Closed-form bounds for a C₂₄H₁₆ hydrocarbon with five hexagons in the Hubbard model

The molecule is C₂₄H₁₆, with the SMILES C(C1=CC=CC=C1)=C1C=CC2=CC=CC3=CC4=CC=CC=C4C1=C23. Its 24 carbons, numbered in that order, have one π orbital each, and the 28 bonds are 1–2–…–7, 8–9–…–24, 1–8, 2–7, 8–23, 11–24, 15–24 and 17–22. The Hamiltonian is H = −t Σ hᵢⱼ + U Σ nᵢ↑nᵢ↓, where hᵢⱼ = Σσ (c†ᵢσ cⱼσ + h.c.) hops along a bond. Here t = 1 and U = 2.4, so energies are in units of t.

We bracket E₀, the lowest energy of this finite lattice model with 24 π electrons, from the bond graph and its spectrum. Working figures are rounded, while bounds come from interval arithmetic.

Bounds are rounded outwards (lower ones down, upper ones up), and working figures to the nearest. Gaps and percentages come from the printed bounds.

The graph is bipartite, with the 12 atoms 1, 3, 5, 7, 9, 11, 13, 15, 17, 19, 21 and 23 on one sublattice and 12 on the other, so by Lieb's theorem the ground state has spin 0. Its adjacency matrix A has no zero eigenvalues, and the eigenvalues are ±x, where y = x² solves y¹² − 28y¹¹ + 338y¹⁰ − … + 64 = 0. So x = 2.5528, 2.1600, 2.0719, 1.8356, 1.5208, 1.3296, 1.2201, 1 (three times), 0.7364 and 0.2100. Dropping the repulsion gives E₀ ≥ −2Σx ≥ −33.275.

At half filling the repulsion equals 1.2Σ(nᵢ − 1)². Give each atom all of its repulsion and half of each hop. Its d neighbours act as one orbital with hopping √d/2, so that star's lowest energy is 0.6 − √(0.36 + d). With 16 of degree 2 and eight of degree 3, E₀ ≥ −16×0.9363 − 8×1.2331 = −24.8456.

Langer and Mattis's bound splits H − 14.4 by spin, into two copies of Tσ + 0.6Σsᵢ(nᵢσ − ½), where Tσ is one spin's hopping and sᵢ = 2nᵢ,−σ − 1 = ±1 is conserved. With s the diagonal matrix of those signs, each is at least −½tr√(A² + 0.36 − 0.6(As + sA)). Changing sign on one sublattice reverses only the last term, so by concavity it can be dropped:
E₀ ≥ 14.4 − tr√(A² + 0.36) ≈ 14.4 − 2(2.6224 + 2.2418 + 2.1570 + 1.9312 + 1.6349 + 1.4587 + 1.3596 + 3×1.1662 + 0.9499 + 0.6357) = −22.5796, and the certified bound is E₀ ≥ −22.580.

For upper bounds, let the two spins fill the negative levels of −A with opposite staggered potentials ±Δ. At Δ = 0.4, with ω = √(x² + Δ²), each eigenvalue ±x contributes −x²/ω to the hopping energy and Δ/ω to the total staggered moment.

x | eigenvalues | ω | x²/ω | Δ/ω
2.5528 | 2 | 2.584 | 2.522 | 0.155
2.1600 | 2 | 2.197 | 2.124 | 0.182
2.0719 | 2 | 2.110 | 2.034 | 0.190
1.8356 | 2 | 1.879 | 1.793 | 0.213
1.5208 | 2 | 1.573 | 1.470 | 0.254
1.3296 | 2 | 1.388 | 1.274 | 0.288
1.2201 | 2 | 1.284 | 1.159 | 0.312
1.0000 | 6 | 1.077 | 0.929 | 0.371
0.7364 | 2 | 0.838 | 0.647 | 0.477
0.2100 | 2 | 0.452 | 0.098 | 0.885

The hopping energy is −31.816, and the moment per atom is m = 0.3391. Each atom's double occupancy is (1 − mᵢ²)/4, and uneven moments only lower the total, so this spin-density wave's repulsion is at most 14.4(1 − m²) ≈ 12.744, and E₀ ≤ −19.071. A self-consistent unrestricted determinant reaches −19.130, with |n↑ − n↓| = 0.57 (1), 0.49 (16), 0.43 (14), 0.42 (12), 0.41 (10), 0.40 (9), 0.37 (18), 0.36 (3, 7), 0.35 (13, 21), 0.34 (5), 0.33 (20), 0.32 (19), 0.31 (4, 6, 8, 23), 0.28 (11), 0.27 (15, 22), 0.26 (2) and 0.25 (17, 24) on the atoms in brackets.

The free determinant Φ can also be mixed with Σ(nᵢ↑ − ½)(nᵢ↓ − ½)Φ. Φ's bond orders pᵢⱼ = (sign A)ᵢⱼ run from 0.450 on 8–23 to 0.785 on 9–10. Before rounding, they have Σp⁴ = 4.053 over all pairs and Σp³ = 6.250 over bonds. By Wick's theorem the new state has norm² v = (24 + 2×4.053)/16 = 2.007, and lies (33.274 + 2×6.250)/(4v) = 5.702 above Φ. This two-state mixture has about −18.874 + 2.851 − √(2.851² + 5.76v), and gives E₀ ≤ −20.460.

With the two-state mixture, −22.580 ≤ E₀ ≤ −20.460, a gap of 10% of that state's binding energy from separate atoms. The ground state is also a trial state at any other U′, with energy E₀ + (U′ − 2.4)D, where D = Σ⟨nᵢ↑nᵢ↓⟩. Langer and Mattis's bound is −30.475 at U′ = 0.5 and −15.186 at U′ = 5.5, so (−15.186 + 20.460)/3.1 ≤ D ≤ (−20.460 + 30.475)/1.9. The mean double occupancy D/24 therefore lies between 0.070 and 0.220.